Free energy of the Ising ferromagnet on the bow-tie lattice

The infinite bow-tie lattice has sites A and B in each cell (x,y). The bonds are A–A(1,0), A–B, A–B(−1,0), A–B(0,−1), A–B(−1,−1) and their translates, where a bare letter means cell 0. Each site has a spin + or −, and δᵢⱼ is 1 for equal spins and 0 otherwise. The Boltzmann weight has a factor 2^δᵢⱼ for each bond. Up to a shift of the energy's zero, that is H = −ΣJσᵢσⱼ with βJ = 0.347. Z sums these weights on a box of N sites with free boundaries. Bound p = lim (ln Z)/N, which is −βf per site.

Bounds are rounded outwards (lower ones down, upper ones up). Gaps and percentages come from the printed numbers, unless stated otherwise.

Give the states +, − independent probabilities (35/36, 1/36) on A; (13/14, 1/14) on B. By Gibbs–Bogoliubov, p is at least any state's entropy plus its mean log weight, here 0.1921 + 2.2825 ln 2, so p ≥ 1.7742.

Order the sites by y, then x, then letter, and write the weight as a product of one factor W per site, which depends on that site and on a few earlier ones, its shield. Summing over the last site turns its W into a number R(shield), and so on backwards, so each site multiplies Z by between min R and max R. Moving a positive factor from some sites in one W to their translates in another leaves p unchanged, and can make R more even. Each site is numbered 0, and its shield 1, 2, … is the first k of its list, but always includes those before the semicolon, with which it interacts.
A: B(−1,0), A(−1,0), B(0,−1), B(−1,−1); B(1,−1), B(2,−1), B(3,−1), B(−2,0), B(4,−1), B(−3,0), B(5,−1), B(−4,0)
B: A; B(−1,0), B(1,−1), B(0,−1), B(2,−1), B(−2,0), B(3,−1), B(−3,0), B(4,−1), B(−4,0), B(5,−1), B(−5,0)
Shield states are listed up to reversing all spins.

With nothing moved, only the sites that interact with site 0 matter.
A: W = 2^(δ₀₁ + δ₀₂ + δ₀₃ + δ₀₄), so R(++++) = 16 + 1 = 17, R(++−−) = R(+−+−) = R(+−−+) = 2×4 = 8, and otherwise R = 10.
B: W = 2^δ₀₁, and R = 2 + 1 = 3 always.
Hence 8 × 3 ≤ e^(2p) ≤ 17 × 3, and 1.589 ≤ p ≤ 1.966.

At k = 1, move factors from 2,4 of A to 0,3 of A and 1,2 of A to 0,1 of B.
A: W = 2^(δ₀₁ + δ₀₂ + δ₀₃ + δ₀₄) · (5/4)^(δ₀₃ − δ₂₄) · (3/4)^δ₁₂, so R(++++) = 12 + 3/5 = 63/5, R(+++−) = R(+−−+) = 9, R(++−+) = 24/5 + 3/2 = 63/10, R(++−−) = 27/4, R(+−++) = 12, R(+−+−) = 36/5, R(+−−−) = 48/5.
B: W = 2^δ₀₁ · (4/3)^δ₀₁, and R = 8/3 + 1 = 11/3 always.
Hence 63/10 × 11/3 ≤ e^(2p) ≤ 63/5 × 11/3, and 1.569 ≤ p ≤ 1.917.

At k = 4, move factors from 2,4 of A to 0,3 of A; 1,2 of A to 0,1 of B; 1,3 of A to 0,3 of B; 1,4 of A to 0,4 of B and 3,4 of A to 0,2 of B.
A: W = 2^(δ₀₁ + δ₀₂ + δ₀₃ + δ₀₄) · (7/6)^(δ₀₃ − δ₁₂ − δ₂₄) · (5/6)^(δ₁₃ + δ₃₄) · (4/5)^δ₁₄, so R(++++) = 160/21 + 20/49 = 1180/147, R(+++−) = R(+−−−) = 20/3 + 10/7 = 170/21, R(++−+) = 1152/245 + 48/35 = 1488/245, R(++−−) = R(+−+−) = 20/7 + 10/3 = 130/21, R(+−++) = 140/27 + 10/9 = 170/27, R(+−−+) = 16/5 + 56/15 = 104/15.
B: W = 2^δ₀₁ · (7/6)^δ₀₁ · (6/5)^(δ₀₂ + δ₀₃) · (5/4)^δ₀₄, so R(++++) = 21/5 + 1 = 26/5, R(+++−) = 84/25 + 5/4 = 461/100, R(++−+) = R(+−++) = 7/2 + 6/5 = 47/10, R(++−−) = R(+−+−) = 14/5 + 3/2 = 43/10, R(+−−+) = 35/12 + 36/25 = 1307/300, R(+−−−) = 7/3 + 9/5 = 62/15.
Hence 1488/245 × 62/15 ≤ e^(2p) ≤ 170/21 × 26/5, and 1.611 ≤ p ≤ 1.870.

Next, arbitrary moved factors are optimized for each side separately, the lower one by a local search, which tries breaking the symmetry only up to k = 10. The upper bound is then the Markov entropy decomposition, which replaces the entropy per site by that of a site given its shield. Gaps are relative to Δ = p − 1.5596, the gain over uniformly random states, which is 0.227 at the midpoint of the best bounds.
k | shield states | p ≥ | p ≤ | gap/Δ | time
1 | 9 | 1.779 | 1.893 | 50% | 0.1 s
2 | 10 | 1.780 | 1.853 | 32% | 0.2 s
3 | 12 | 1.780 | 1.853 | 32% | 0.2 s
4 | 16 | 1.782 | 1.828 | 20% | 0.1 s
6 | 64 | 1.783 | 1.803 | 8.8% | 0.3 s
8 | 256 | 1.784 | 1.795 | 4.8% | 0.6 s
10 | 1,024 | 1.7843 | 1.7912 | 3.0% | 7 s
12 | 4,096 | 1.7843 | 1.7892 | 2.2% | 36 s

Adding B(0,−1) for B at k = 4 divides the gap by 1.6, while adding B(1,−1) for B at k = 3 doesn't change it to the digits shown. The table's best lower bound uses factors that break the symmetry as the product state does. The symmetric ones found give only 1.768. The Bethe approximation, 1.7809, lies 1.5% of Δ below the best lower bound. At k = 8, the upper bound is 1.966 with nothing moved, no better with one-site factors, 1.804 with pairs, no better with triples and 1.795 with four-site factors, as with all factors. Leaving one site that doesn't interact with site 0 out of a k = 8 shield raises the unrounded upper bound by these shares of Δ: for A, B(1,−1) 11%, B(2,−1) 2.7%, B(3,−1) 0.87%, B(−2,0) 0.92%; for B, B(−1,0) 8.9%, B(1,−1) 11%, B(0,−1) 9.1%, B(2,−1) 5.2%, B(−2,0) 5.9%, B(3,−1) 2.8%, B(−3,0) 0.60%.

The local distribution that attains the k = 12 upper bound has, uncertified, ⟨δᵢⱼ⟩ = 0.862, against 0.913 in the product state. With the weight 2^(δᵢⱼ) changed to w^(δᵢⱼ), w = 20/11 gives p ≤ 1.5952 and w = 11/5 gives p ≤ 2.0034. As p is convex in ln w, with slope (5/2)⟨δᵢⱼ⟩, chords to p ≥ 1.7843 prove 0.79 ≤ ⟨δᵢⱼ⟩ ≤ 0.92, averaged over bonds. For the entropy s = p − (5/2)⟨δᵢⱼ⟩ ln(2) that means 0.19 ≤ s ≤ 0.43, out of ln 2 = 0.693.